One electron on the bare nuclei of C₄H₇F₃ (SMILES CCCC(F)(F)F)

The 14 nuclei of C₄H₇F₃ are fixed by this idealized Z-matrix, in bohr and degrees:
C1
C2 C1 2.85
C3 C2 2.9 C1 111
C4 C3 2.85 C2 112 C1 180
F5 C4 2.55 C3 111 C2 180
F6 C4 2.55 C3 111 C2 60
F7 C4 2.55 C3 111 C2 −60
H8 C1 2.05 C2 111 C3 60
H9 C1 2.05 C2 110 C3 180
H10 C1 2.05 C2 111 C3 −60
H11 C2 2.05 C1 109 H8 180
H12 C2 2.05 C1 109 H8 −60
H13 C3 2.05 C2 110 C1 −60
H14 C3 2.05 C2 110 C1 60
One nonrelativistic electron in ℝ³ has H = −½Δ − Σ Zᵢ/rᵢ in atomic units. We enclose the deepest levels of this ion, C₄H₇F₃⁵⁷⁺.

Bounds are rounded outwards (lower ones down, upper ones up). Percentages come from the printed numbers.

Near a nucleus Z, the other 13 attract by Φ + U₁ + U₂ + …, where the multipole Uₗ has the angular mean square (Mₗrˡ)²/(2l+1), so M₁ is the field. Its 1s level should be near e = −Z²/2 − Φ. Distances are shown rounded, but all sums use them unrounded.
F5: Φ = 6/9.19 + 6/7.02 + 6/4.45 + 6/2.55 + 2×9/4.12 + 2×1/9.49 + 1/10.9 + 2×1/7.55 + 2×1/4.90 ≈ 10.549, so e ≈ −51.049. The fields, 0.92 from C4, 0.53 from F6, 0.53 from F7, 0.30 from C3 and 9 more, combine to M₁ = 2.30; M₂ = 0.540 and M₃ = 0.152.
F6 and F7: Φ = 6/8.10 + 6/5.48 + 6/4.45 + 6/2.55 + 2×9/4.12 + 1/8.44 + 1/9.31 + 1/9.22 + 1/6.15 + 1/4.89 + 1/4.93 + 1/6.17 ≈ 10.968, so e ≈ −51.468. The fields at F6, 0.92 from C4, 0.53 from F5, 0.53 from F7, 0.30 from C3 and 9 more, combine to M₁ = 2.26; M₂ = 0.510 and M₃ = 0.147.

Cutting space into disjoint balls and their exterior, with Neumann conditions, lowers every level. For a nucleus alone in a ball of radius d, the slopes of hydrogen's regular s and p solutions at Zd give floors, in units of Z²: F (d = 1) has its first two levels above −0.501×81 and −0.149×81; C (d = 0.7) has no level under −0.522×36; H (d = 0.6) has no level under −2.557. In C4's ball the others attract by at most Σ Z/(distance − 0.7) ≈ 6/6.58 + 6/4.07 + 6/2.15 + 3×9/1.85 + 2×1/7.16 + 1/8.09 + 2×1/4.50 + 2×1/3.29, which rounds up to 21.3. The exterior's potential is harmonic, so it is lowest on some ball's surface. For each ball, here are that attraction, the floors under its first two levels, and the floor under the potential on its surface.
ball | others | first | second | surface
C1 | 12.0 | −30.8 | – | −20.6
C2 | 15.2 | −34.0 | – | −23.8
C3 | 16.9 | −35.7 | – | −25.5
C4 | 21.3 | −40.1 | – | −29.9
F5 | 14.3 | −54.9 | −26.4 | −23.3
F6, F7 | 14.9 | −55.5 | −27.0 | −23.9
H13 (the worst H) | 16.2 | −18.8 | – | −17.9
So at most 3 levels lie under ρ = −40.1, set by C4's first level, and the ground energy is at least −55.5, against −1682 for the united atom. The balls tried give no ρ a full hartree above the 1s levels of C, so those aren't enclosed.

With that count, Temple's lower bound lies about σ²/(−40.1 − e) under the energy of a trial function with variance σ². A plain 1s has σ² ≈ M₁²/Z² + 9M₂²/2Z⁴ + 45M₃²/Z⁶. The factor 1 + Σ Uₗ(1/(lZ²) + r/((l+1)Z)), over l ≤ L, cancels those multipoles and gains about 9M₁²/4Z⁴ + 15M₂²/2Z⁶ + 525M₃²/8Z⁸.
F5: σ² ≈ 2.30²/81 + 0.540²/1458 + 0.152²/11810 ≈ 0.066, and with every remainder bounded it is at most 0.066, costing 0.066/10.9 = 0.0061. Polarizing gains 0.0018 + 4.1×10⁻⁶ + 3.5×10⁻⁸, and leaves σ² ≤ 0.00032, 2.8×10⁻⁵, 2.5×10⁻⁵ for L = 1, 2, 3.
F6 and F7: σ² ≈ 2.26²/81 + 0.510²/1458 + 0.147²/11810 ≈ 0.063, and with every remainder bounded it is at most 0.064, costing 0.064/11.4 = 0.0056. Polarizing gains 0.0018 + 3.7×10⁻⁶ + 3.3×10⁻⁸, and leaves σ² ≤ 0.00029, 2.6×10⁻⁵, 2.3×10⁻⁵ for L = 1, 2, 3.

Lehmann's method treats the 3 functions together: if (H−λ)(H−ρ) is negative on the span of m of them, m levels lie between λ and ρ. Terms between sites are bounded by Cauchy–Schwarz. This and Ritz's upper bounds take 0.4 s of interval arithmetic. The table has each level's enclosure without polarization, its widths before rounding as L grows, and the best enclosure.
level | near | L=0 | widths at L=1, 2, 3 | best | width/Φ
1 | F6/F7 | [−51.4732, −51.4676] | 2×10⁻⁵, 2×10⁻⁶, 2×10⁻⁶ | [−51.469382, −51.469379] | 3×10⁻⁵%
2 | F6/F7 | [−51.4732, −51.4676] | 2×10⁻⁵, 2×10⁻⁶, 2×10⁻⁶ | [−51.469382, −51.469379] | 3×10⁻⁵%
3 | F5 | [−51.0552, −51.0491] | 3×10⁻⁵, 2×10⁻⁶, 2×10⁻⁶ | [−51.051014, −51.051011] | 3×10⁻⁵%

F6 and F7, 4.12 apart, have an element of H − e of at most 2×10⁻⁹ between their functions. Levels 1 and 2 aren't resolved, and differ by at most 3.0×10⁻⁶. The F levels spread over at least 0.418, from F6/F7 up to F5. To more digits F5's e is in [−51.0491957, −51.0491956], so level 3 lies between 0.00181 and 0.00182 below it. The balls' −55.5 was 7.8% too low.